Ground-state bootstrap of a loop of three Josephson junctions

Superconducting islands 1 and 2 and the ground, 0, are joined by the junctions 1–0 (area 0.5), 1–2 (area 0.5, two pairs at a time, flux phase π/2) and 2–0 (area 0.5). A junction of the default area, 1, has capacitance C and Josephson energy 6, in units of e²/2C. A further capacitance C joins 1–2. H = 4nᵀc⁻¹n + V, where c is the capacitance matrix in units of C, nⱼ = −i ∂/∂φⱼ counts Cooper pairs, with no cut-off, and
  V = −3 cos φ₁ − 3 cos φ₂ + 3 sin(2φ₁ − 2φ₂).
Bound the ground energy E₀ on both sides.

Bounds are rounded outwards (lower ones down, upper ones up). Gaps and growth factors come from the printed numbers.

Here c = [2, −1.5; −1.5, 2], so the charging energy is (32n₁² + 48n₁n₂ + 32n₂²)/7. The ground state is invariant under (φ₁, φ₂) → (−φ₂, −φ₁). For an angle θ, write i[H, θ] = 2κm with [θ, m] = i, and V′ = i[m, V]. The stationarity of m sin tθ is the recursion 2κt⟨m cos tθ m⟩ = ⟨V′ sin tθ⟩ − ½κt³⟨cos tθ⟩. For instance, at t = 1:
  θ = 2φ₁ − 2φ₂: κ = 64/7, m = 0.25n₁ − 0.25n₂, V′ = 0.75 sin φ₁ − 0.75 sin φ₂ + 3 cos(2φ₁ − 2φ₂)
    ⟨m cos θ m⟩ = (21⟨cos(2φ₁ − φ₂)⟩ + 21⟨cos(φ₁ − 2φ₂)⟩ − 256⟨cos(2φ₁ − 2φ₂)⟩ − 21⟨cos(3φ₁ − 2φ₂)⟩ − 21⟨cos(2φ₁ − 3φ₂)⟩ + 84⟨sin(4φ₁ − 4φ₂)⟩)/1024
  θ = φ₁: κ = 32/7, m = n₁ + 0.75n₂, V′ = 3 sin φ₁ + 2.25 sin φ₂ + 1.5 cos(2φ₁ − 2φ₂)
    ⟨m cos θ m⟩ = (84 − 128⟨cos φ₁⟩ − 84⟨cos 2φ₁⟩ − 63⟨cos(φ₁ + φ₂)⟩ + 63⟨cos(φ₁ − φ₂)⟩ − 42⟨sin(φ₁ − 2φ₂)⟩ + 42⟨sin(3φ₁ − 2φ₂)⟩)/512

For a real periodic F, H is the local energy ε = (H exp F)/exp F plus a positive form in the operators ∂ⱼ − ∂ⱼF. Take
  F = 0.36 cos φ₁ + 0.36 cos φ₂ − 0.25 sin(2φ₁ − 2φ₂)
  ∂₁F = −0.36 sin φ₁ − 0.5 cos(2φ₁ − 2φ₂)
  ∂₂F = −0.36 sin φ₂ + 0.5 cos(2φ₁ − 2φ₂)
  ε = (−3842 − 5925 cos φ₁ − 5925 cos φ₂ + 1296 cos 2φ₁ + 1944 cos(φ₁ + φ₂) − 1944 cos(φ₁ − φ₂) + 1296 cos 2φ₂ + 900 sin(2φ₁ − φ₂) + 900 sin(φ₁ − 2φ₂) + 3125 sin(2φ₁ − 2φ₂) − 900 sin(3φ₁ − 2φ₂) − 900 sin(2φ₁ − 3φ₂) − 1250 cos(4φ₁ − 4φ₂))/4375
A sum of squares proves ε ≥ −3.7, so E₀ ≥ −3.7. With more harmonics,
  F = 0.47 cos φ₁ + 0.47 cos φ₂ − 0.02 cos 2φ₁ − 0.01 cos(φ₁ + φ₂) + 0.03 cos(φ₁ − φ₂) − 0.02 cos 2φ₂ − 0.25 sin(2φ₁ − 2φ₂)
  ε = (−11416 − 6510 cos φ₁ − 6510 cos φ₂ + 1218 cos 2φ₁ − 200 sin 2φ₁ + 5251 cos(φ₁ + φ₂) − 6083 cos(φ₁ − φ₂) + 300 sin(φ₁ − φ₂) + 1218 cos 2φ₂ + 200 sin 2φ₂ − 752 cos 3φ₁ − 893 cos(2φ₁ + φ₂) + 705 cos(2φ₁ − φ₂) + 2350 sin(2φ₁ − φ₂) − 893 cos(φ₁ + 2φ₂) + 705 cos(φ₁ − 2φ₂) + 2350 sin(φ₁ − 2φ₂) − 752 cos 3φ₂ + 32 cos 4φ₁ + 28 cos(3φ₁ + φ₂) − 12 cos(3φ₁ − φ₂) + 55 cos(2φ₁ + 2φ₂) − 39 cos(2φ₁ − 2φ₂) + 6250 sin(2φ₁ − 2φ₂) + 28 cos(φ₁ + 3φ₂) − 12 cos(φ₁ − 3φ₂) + 32 cos 4φ₂ − 2350 sin(3φ₁ − 2φ₂) − 2350 sin(2φ₁ − 3φ₂) + 200 sin(4φ₁ − 2φ₂) − 300 sin(3φ₁ − 3φ₂) + 200 sin(2φ₁ − 4φ₂) − 2500 cos(4φ₁ − 4φ₂))/8750
Now ε ≥ −3.3, so E₀ ≥ −3.3.

At level L, an operator O combines products of up to L of V's exponentials, and of up to L − 1 with one nⱼ. Every state has ⟨O†O⟩ ≥ 0, and the ground state is stationary and has ⟨O†[H, O]⟩ ≥ 0 too. The least and greatest ⟨H⟩ that they allow bound E₀, by exactly checked semidefinite duals. The gap is from the lower bound to the best trial energy, relative to the energy gained from V, −E₀ ≈ 2.45.

L | operators | lower, from ⟨O†O⟩ alone | lower | upper | gap | seconds
1 | 9 | −3.80 | −3.36 | none | 0.37 | 0.07
2 | 39 | −2.509 | −2.465 | 0.62 | 0.0059 | 0.8
3 | 103 | −2.4560 | −2.4505416 | −0.97 | 1.9×10⁻⁶ | 18

Trial states give E₀ ≤ −1.70 (a product state) and E₀ ≤ −2.4505370 (all |nⱼ| ≤ 15). With constraints left out at level 2:

restriction | lower | distance from the best trial energy grows by
no exponential multiplies an nⱼ | −2.58 | ×9.0
only multiples of one term's angle | −2.57 | ×8.3
⟨O†[H, O]⟩ ≥ 0 only at level 1, stationarity kept | −2.504 | ×3.7
no product of two exponentials | −2.69 | ×17
no new operator uses 2φ₁ − 2φ₂ | −2.59 | ×9.6

The constraints bound other means too. The last two columns are uncertified.

mean of | certified at level 2, with ⟨H⟩ ≤ the trial energy | an optimum of ⟨O†O⟩ ≥ 0 at level 1 | product state
cos φ₁ | [0.564, 0.610] | 0.67 | 0.50
sin(2φ₁ − 2φ₂) | [−0.399, −0.345] | −0.49 | −0.0052
n₁² | [0.45, 0.56] | 0.38 | 0.14
n₁n₂ | [−0.403, −0.310] | −0.26 | 0 within 10⁻⁴
cos(2φ₁ − 2φ₂) | [0.061, 0.090] | 0 within 10⁻⁴ | 0.012

Second-order perturbation theory gives −2.4609, which is provably too low. The harmonic approximation min V + ½Σω, with min V ≈ −8.593 and ω ≈ 6.72, 7.78, gives −1.343, which is provably too high.